Where the heavier nuclei go in He₂H₃⁶⁺ as a piece of the body-centred cubic lattice

Sites 1–5 are fixed at (0,0,1), (0,2,1), (1,1,0), (2,0,1) and (2,2,1), in units of 1.4/√3. Arrangement I has He on 1 and 2; II has He on 1 and 3; III has He on 1 and 5. The other sites hold protons. An electron in ℝ³ has H = −½Δ − Σ Zᵢ/rᵢ in atomic units, Zᵢ being the 5 charges and rᵢ its distances to them. How do I, II and III rank by the ground energy E, and by E + U with the nuclear repulsion U?

Bounds are rounded outwards (lower ones down, upper ones up). Differences and the percentage come from the printed bounds.

First, each one's point group, its repulsion, and the upper bound from an atomic orbital exp(−Zᵢrᵢ) on the best site:
I (Cs): U = 6/1.4 + 9/√(7.84/3) + 4/√(15.68/3) is in [11.602655, 11.602656]. Site 1 feels the potential 1/1.4 + 3/1.62 + 1/2.29 ≈ 3.00, and gives E ≤ −4.98.
II (Cs): U = 10/1.4 + 6/√(7.84/3) + 3/√(15.68/3) is in [12.166621, 12.166622]. Site 3 feels the potential 5/1.4 ≈ 3.57, and gives E ≤ −5.52.
III (C₂v): U = 6/1.4 + 8/√(7.84/3) + 5/√(15.68/3) is in [11.421475, 11.421476]. Site 1 feels the potential 1/1.4 + 2/1.62 + 2/2.29 ≈ 2.82, and gives E ≤ −4.80.

By Lieb's monotonicity theorem, E can't fall if none of the 10 distances shrinks. No matching of equal nuclei does that for any two of I, II and III.

Write E = −k²/2. Relative to −½Δ + k²/2, each k/rᵢ has the eigenvalue 1/n on the nth shell of Sturmians (hydrogen orbitals with exponent k) about its site. Raising these to 1/(N+1) past shell N can only strengthen the attraction, and dropping them only weaken it, so finite matrices enclose E (Birman–Schwinger). The table has these enclosures, and how many of the 3 pairs they order.
N | I | II | III | by E | by E+U | time
2 | [−6.89, −3.81] | [−7.01, −4.08] | [−6.81, −3.67] | 0 | 0 | 30 ms
4 | [−5.66, −5.27] | [−5.98, −5.63] | [−5.47, −5.09] | 1 | 0 | 40 ms
6 | [−5.55, −5.43] | [−5.89, −5.78] | [−5.36, −5.23] | 3 | 2 | 0.1 s
8 | [−5.523, −5.466] | [−5.864, −5.813] | [−5.327, −5.272] | 3 | 2 | 0.3 s
11 | [−5.511, −5.487] | [−5.853, −5.831] | [−5.315, −5.292] | 3 | 2 | 1.8 s

N = 11 leaves open I/III in E + U. The ground state is invariant under its point group, and the same shells give a floor ρ under the second invariant level. So an invariant Gaussian trial function with variance σ² has Temple's E ≥ ⟨H⟩ − σ²/(ρ − ⟨H⟩).
I: 308 functions (6.2 s) give E ≤ ⟨H⟩ ≤ −5.501604 and σ² ≤ 0.000234; with ρ = −4.02, E(I) ≥ −5.501604 − 0.000234/1.481604 ≥ −5.50177.
III: 224 functions (5.5 s) give E ≤ ⟨H⟩ ≤ −5.3057812 and σ² ≤ 0.000110; with ρ = −3.59, E(III) ≥ −5.3057812 − 0.000110/1.7157812 ≥ −5.305846.

With the best bounds above, the differences in E are I − II in [0.329, 0.352] and III − I in [0.19575, 0.19599]. So II < I < III. The widest enclosure is 4.2% of the least difference between II and III, 0.525154. The differences in E + U are III − I in [0.01457, 0.01481] and II − III in [0.197, 0.220]. So I < III < II. I beats III although its nuclei repel more.